Partition function of an Ising spin glass on a 3×6 cylinder

Spins σ = ±1 on sites a to r have H = −ΣJσσ′ over 33 bonds.
J = 1: ag, bn, ci, co, dp, ek, fl, gh, hn, ij, io, jk, kl, lr, mn, no, op, pq, qr
J = −1: ab, am, bc, bh, cd, de, dj, ef, eq, fr, gm, hi, jp, kq
Bound ln Z at kT = 2.

Bounds are rounded outwards (lower ones down, upper ones up), and the gaps between them come from the printed numbers.

As a trial state, keep only the tree ab, ag, am, cd, ci, dj, ef, ek, fr, gh, io, jk, jp, kl, kq, mn, no. Correlations multiply along it, with t = tanh(1/2) = 0.4621, so the other bonds' J⟨σσ⟩ are: bc via amnoi, −t⁶; bh via ag, t³; bn via am, t³; co via i, t²; de via jk, t³; dp via j, t²; eq via k, t²; fl via ek, −t³; gm via a, t²; hi via gamno, t⁶; hn via gam, −t⁴; ij via cd, t³; lr via kef, t⁴; op via icdj, −t⁵; pq via jk, t³; qr via kef, −t⁴. Gibbs–Bogoliubov adds (4t² + 4t³ − t⁴ − t⁵)/T to 18 ln 2 + 17 ln cosh(1/2), so ln Z ≥ 15.109. Retuning the tree's correlations gives 15.695, with dj moving most, to −0.88.

If a random tree contains each bond with probability ρ, then H is the mean of tree models with couplings J/ρ, and convexity bounds ln Z from above. With the two trees
am, bc, cd, ci, dj, ef, eq, fl, gh, hn, io, jp, kl, lr, mn, no, pq
ab, ag, bh, bn, co, de, dp, ek, fl, fr, gm, hi, ij, jk, kq, op, qr
equally likely, ln Z ≤ 18 ln 2 + 16 ln cosh(1) + ln cosh(1/2) ≤ 19.538. Over all 20,908,800 spanning trees, ρ is the effective resistance: about 0.44 on ci, co, dj, dp, io, jp; 218/495 on bh, bn, ek, eq, hn, kq; about 0.53 on ag, am, fl, fr, gm, lr; 31/55 on cd, ij, op; 149/264 on bc, de, hi, jk, no, pq; about 0.58 on ab, ef, gh, kl, mn, qr. The unrounded values give 19.523.

Any n sites can hold Σρ ≤ n − 1, and within that limit the best ρ evens out |J|/ρ. The densest part is the whole graph, with Σ|J| = 33 for 17 tree bonds. So ln Z ≤ 18 ln 2 + 17 ln cosh(33/34) ≤ 19.474, whatever the signs.

Splitting Z by the relative signs of some spins merges them into one, which feels the sum of their fields. Each line bounds one branch's ln Z with its own best ρ, after any constant ΣJσσ′/T among the merged spins.
c = p: field −b + i − j + 2o + q; 17 ln 2 + 9 ln cosh(1) + 7 ln cosh(13/14) ≤ 18.351
c = −p: field −b − 2d + i + j − q; 17 ln 2 + 9 ln cosh(1) + 7 ln cosh(13/14) ≤ 18.351
c = p = h: field −2b + g − j + n + 2o + q; 16 ln 2 + 3 ln cosh(7/6) + 3 ln cosh(1) + 5 ln cosh(9/10) + 4 ln cosh(7/8) ≤ 17.258
c = p = −h: field −g + 2i − j − n + 2o + q; 16 ln 2 + 2 ln cosh(5/4) + 2 ln cosh(1) + 7 ln cosh(13/14) + 4 ln cosh(7/8) ≤ 17.262
c = −p = h: field −2b − 2d + g + j + n − q; 16 ln 2 + 13 ln cosh(1) + 2 ln cosh(3/4) ≤ 17.247
c = −p = −h: field −2d − g + 2i + j − n − q; 16 ln 2 + 3 ln cosh(7/6) + 6 ln cosh(1) + 6 ln cosh(5/6) ≤ 17.271
The table sums Z over these branches and those of further splits, giving each its own retuned tree for the lower bound. The spins are picked greedily for the upper bound, in an untimed search. Gaps are relative to ln Z − 18 ln 2, which by enumeration is 4.037.
spins merged | ln Z ≥ | ln Z ≤ | gap | time
cp | 15.628 | 19.045 | 85% | 0.2 s
cph | 15.911 | 18.646 | 68% | 0.4 s
cphm | 16.022 | 18.276 | 56% | 0.7 s
cphmi | 16.072 | 18.035 | 49% | 1 s
cphmin | 16.140 | 17.707 | 39% | 2 s
cphmina | 16.191 | 17.551 | 34% | 4 s
cphminae | 16.276 | 17.475 | 30% | 6 s

Of six rings of 3 bonds, bhn and flr are frustrated; of 15 rings of 4 bonds, 9 are frustrated. Enumeration gives the levels −23 (×6), −21 (×50), −19 (×172), −17 (×476), … and ln Z = 16.514. Bethe's choice ρ = 1 gives 16.440. At other temperatures, without branching, ln Z is bounded as follows.
T | tree ≥ | exact | reweighted ≤
8 | 12.61 | 12.74 | 12.98
4 | 13.10 | 13.52 | 14.41
1 | 25.24 | 25.87 | 34.04
1/2 | 47.50 | 47.94 | 66.71